Stability against breakup of t p d̄ K⁻

Four point charges move in continuous three-dimensional space, with H = Σ pᵢ²/2mᵢ + Σᵢ<ⱼ qᵢqⱼ/rᵢⱼ and ħ = 1. Particles 1 to 4 are t, d̄, p, K⁻, with charges +1, −1, +1, −1 and masses 26.58, 17.75, 8.88, 4.672 in muon masses, so that energies are in muonic hartree. Only Coulomb forces act, and nothing decays. E is the bottom of the spectrum, at zero total momentum. Labels such as 12 name groups of particles. Is there a bound state, and by how much?

All bounds are rounded outwards (lower ones down, upper ones up). Percentages come from the printed numbers and, except the first trial function's, are rounded down.

By the HVZ theorem the continuum starts at the lowest breakup into two fragments. A trial energy proves binding only against lower bounds on those. A fragment with no attraction counts as 0, and a pair with attraction −g/r and ν = 1/mᵢ + 1/mⱼ has −g²/(2ν). Triples are bounded below by a verified local energy (Barta) or by their pairs. Upper bounds come from Gaussians or from their own breakups. Rounded outwards:
12 (t d̄): g = 1, ν = 1/26.58 + 1/17.75, energy [−5.32140, −5.32139]
14 (t K⁻): g = 1, ν = 1/26.58 + 1/4.672, energy [−1.98679, −1.98678]
23 (d̄ p): g = 1, ν = 1/17.75 + 1/8.88, energy [−2.95945, −2.95944]
34 (p K⁻): g = 1, ν = 1/8.88 + 1/4.672, energy [−1.53068, −1.53067]
123 (t d̄ p): [−5.32872, −5.32139], not shown to be below its pair 12
124 (t d̄ K⁻): [−5.32808, −5.32139], not shown to be below its pair 12
134 (t p K⁻): [−1.99536, −1.98799], at least 0.060% below its pair 14
234 (d̄ p K⁻): [−2.96432, −2.95944], not shown to be below its pair 23

The breakups are:
fragments | their charges | energy
12 + 34 | 0, 0 | [−6.85208, −6.85206]
124 + 3 | −1, +1 | [−5.32808, −5.32139]
123 + 4 | +1, −1 | [−5.32872, −5.32139]
14 + 23 | 0, 0 | [−4.94624, −4.94622]
234 + 1 | −1, +1 | [−2.96432, −2.95944]
134 + 2 | +1, −1 | [−1.99536, −1.98799]
13 + 24 | +2, −2 | 0
The lowest is 12 + 34.

A first trial function is exp(−Σ aᵢⱼrᵢⱼ²), with a₁₂ = 32, a₁₄ = 0.030, a₂₃ = 0.067, a₃₄ = 2.6 and the rest zero. Its kinetic energy is (3/2)Σaν ≈ (3/2)(32 × 0.09396 + 0.030 × 0.2517 + 0.067 × 0.1690 + 2.6 × 0.3267) ≈ 5.81. Each ⟨1/r⟩ is √(8/(πΩ)), where Ω is the pair's resistance in a network of conductances aᵢⱼ: Ω₁₂ = 0.03123, Ω₁₃ = 10.36, Ω₁₄ = 10.51, Ω₂₃ = 10.35, Ω₂₄ = 10.49, Ω₃₄ = 0.3816. The potential energy is −9.030 + 0.4958 − 0.4922 − 0.4960 + 0.4927 − 2.583 ≈ −11.61. The total, about −5.80, is 15% short of −6.85208.

Sums of such Gaussians, with every aᵢⱼ locally optimized as a random search adds terms, under a growing cap on their widths, give in ball arithmetic the upper bounds U. Margins are relative, and rounded down.
Gaussians | U | margin below −6.85208 | seconds
1 | −5.799 | −15.4% | 0.1
3 | −6.626 | −3.30% | 0.5
8 | −6.825 | −0.396% | 1.3
20 | −6.84838 | −0.0540% | 3.1
60 | −6.85138 | −0.0103% | 6.5
200 | −6.85178 | −0.00438% | 21
With one Gaussian, this search didn't improve on the function above.

The best U stays 2.8×10⁻⁴ above the fragments' upper bound, with ⟨r₂₄⟩ = 20 in the last trial state. So no binding is found, though these bounds don't exclude it. A separate splitting of H into triples gives E ≥ −7.187, so the binding energy is at most 0.335.